Bottom of the lowest band, from local energies, in a hexagonal lattice with space group P6₃cm

A particle in the infinite continuum has H = −∇² + V, where

V = 2 C₁ − 2 C₂
C₁ = [cos x + cos y + cos(x − y)] sin 2z
C₂ = [sin(2x − y) − sin(x − 2y) − sin(x + y)] sin z

The coordinates are the phases bᵢ·r of the cell's reciprocal basis, so ∇² = ∂x² + ∂x∂y + ∂y² + 0.5∂z², with energies in units of ħ²b₁²/2m. Reciprocal vectors G = (h, j, l) have integer entries, and |G|² = h² + hj + j² + 0.5l². Bound the least energy E₀, which is measured from V's mean.

Bounds and percentage ranges are rounded outwards (lower limits down, upper ones up). Percentages come from the printed numbers.

Term by term V ≥ −(2×3 + 2×3) = −12, and subdividing the cell proves V ≥ v = −6.01. To improve on E₀ ≥ −6.01, write H = (∇ + ∇S)†·(∇ + ∇S) + ε, with S real and periodic. Here ε = V + ∇²S − |∇S|² is the local energy of exp(−S). The first term is nonnegative and annihilates exp(−S), so min ε ≤ E₀ ≤ max ε (Barta).

Build S from C₁ and C₂. Each symmetrized wave C below has −∇²C = tC, so its coefficient in ∇Cᵢ·∇Cⱼ is that in CᵢCⱼ times (tᵢ + tⱼ − t)/2.

wave | t | size at most
C₁ | 3 | 3
C₂ | 3.5 | 3
C₃ = cos x + cos y + cos(x − y) | 1 | 3
C₄ = cos 2z | 2 | 1
C₅ = cos(2x − y) + cos(x − 2y) + cos(x + y) | 3 | 3
C₆ = cos 2x + cos 2y + cos(2x − 2y) | 4 | 3
C₇ = [cos(2x − y) + cos(x − 2y) + cos(x + y)] cos 2z | 5 | 3
C₈ = [sin(3x − 2y) + sin(3x − y) − sin(2x − 3y) − sin(2x + y) − sin(x − 3y) − sin(x + 2y)] cos z | 7.5 | 6
C₉ = cos 4z | 8 | 1
C₁₀ = cos 3x + cos 3y + cos(3x − 3y) | 9 | 3
C₁₁ = [cos x + cos y + cos(x − y)] cos 4z | 9 | 3
C₁₂ = [cos 3x + cos 3y + cos(3x − 3y)] cos 2z | 11 | 3
C₁₃ = [cos(2x − y) + cos(x − 2y) + cos(x + y)] cos 4z | 11 | 3
C₁₄ = [sin(3x − 2y) + sin(3x − y) − sin(2x − 3y) − sin(2x + y) − sin(x − 3y) − sin(x + 2y)] cos 3z | 11.5 | 6
C₁₅ = cos(4x − 2y) + cos(2x − 4y) + cos(2x + 2y) | 12 | 3
C₁₆ = [cos 2x + cos 2y + cos(2x − 2y)] cos 4z | 12 | 3
C₁₇ = [cos(4x − 2y) + cos(2x − 4y) + cos(2x + 2y)] cos 2z | 14 | 3

C₁² = 3/4 + (1/2) C₃ + (1/2) C₅ + (1/4) C₆ − (3/4) C₉ − (1/2) C₁₁ − (1/2) C₁₃ − (1/4) C₁₆, so |∇C₁|² = 9/4 + (5/4) C₃ + (3/4) C₅ + (1/4) C₆ + (3/4) C₉ + (3/4) C₁₁ + (5/4) C₁₃ + (3/4) C₁₆
C₁C₂ = (1/4) C₈ − (1/4) C₁₄, so ∇C₁·∇C₂ = −(1/8) C₈ + (5/8) C₁₄
C₂² = 3/4 − (3/4) C₄ − (1/2) C₅ + (1/2) C₇ + (1/2) C₁₀ − (1/2) C₁₂ − (1/4) C₁₅ + (1/4) C₁₇, so |∇C₂|² = 21/8 − (15/8) C₄ − C₅ + (1/2) C₇ − (1/2) C₁₀ + C₁₂ + (5/8) C₁₅ − (7/8) C₁₇

For S = s₁C₁ + s₂C₂, ε has mean −2.25 s₁² − 2.625 s₂², and its terms include C₁ times 2 − 3 s₁ and C₂ times −2 − 3.5 s₂.

The coefficients 2/3 and −4/7 would make ∇²S cancel V. Tuned for a term-by-term estimate, S = 0.26 C₁ − 0.23 C₂ gives
ε = −0.2909625 + 1.22 C₁ − 1.195 C₂ − 0.0845 C₃ + 0.0991875 C₄ + 0.0022 C₅ − 0.0169 C₆ − 0.02645 C₇ − 0.01495 C₈ − 0.0507 C₉ + 0.02645 C₁₀ − 0.0507 C₁₁ − 0.0529 C₁₂ − 0.0845 C₁₃ + 0.07475 C₁₄ − 0.0330625 C₁₅ − 0.0507 C₁₆ + 0.0462875 C₁₇.
The waves add up to at most 9.358 in size, so E₀ ≥ −9.65, which is no better than v.

Tuned for the true minimum, S = 0.34 C₁ − 0.29 C₂ gives
ε = −0.4808625 + 0.98 C₁ − 0.985 C₂ − 0.1445 C₃ + 0.1576875 C₄ − 0.0026 C₅ − 0.0289 C₆ − 0.04205 C₇ − 0.02465 C₈ − 0.0867 C₉ + 0.04205 C₁₀ − 0.0867 C₁₁ − 0.0841 C₁₂ − 0.1445 C₁₃ + 0.12325 C₁₄ − 0.0525625 C₁₅ − 0.0867 C₁₆ + 0.0735875 C₁₇.
Subdivision proves −3.12 ≤ ε ≤ 3.0 everywhere.

Since min ε is concave in S, it can be maximized numerically, and then proved by subdivision. The listed waves join S in order of their terms' sizes in the last ε above. The shortfall is measured from the upper end of −1.891 ≤ E₀ ≤ −1.890, which Ritz's method and a Schur complement give in 595 fully symmetric functions (the ground state is positive, so it has that symmetry).

waves in S | rounded coefficients of C₁, C₂ | E₀ ≥ | relative shortfall | time
C₁ and C₂ | 0.34, −0.29 | −3.12 | 65% | 0.1 s
+ C₃, C₁₄ | 0.34, −0.34 | −2.66 | 41% | 1.3 s
+ C₁₁, C₁₃, C₁₆ | 0.43, −0.36 | −2.41 | 28% | 0.9 s
+ C₄, C₈, C₁₂, C₁₅, C₁₇ | 0.46, −0.40 | −2.26 | 20% | 0.8 s
+ C₅, C₆, C₇, C₉, C₁₀ | 0.45, −0.39 | −2.21 | 17% | 0.9 s
+ 17 more from the previous row's ε | 0.51, −0.40 | −2.10 | 11% | 1.8 s

Second-order perturbation theory gives −2²×(3/4)/3 − 2²×(3/4)/3.5 ≈ −1.857, which is provably too high, by 1.7% to 1.8% of |E₀|.

Scale V by λ, and compare the first row's bound and relative shortfall with those of the Schur complement on the 9 functions of least t, which lowers λV among the rest to a floor proved afresh for each λ. Barta's bounds use the unrounded coefficients.

λ | E₀ at most | floor of λV | rounded coefficients in S | Barta | Schur
0.25 | −0.11698 | −1.51 | 0.14, −0.12 | −0.391 (234%) | −0.11744 (0.39%)
1 | −1.890 | −6.01 | 0.34, −0.29 | −3.12 (65%) | −2.64 (40%)
4 | −14.9 | −24.1 | 0.75, −0.50 | −17.5 (17%) | −22.9 (54%)
16 | −77.1 | −96.1 | 1.6, −0.66 | −82.2 (6.6%) | −108.2 (40%)

Barta's bound is the higher only at λ = 4 and 16.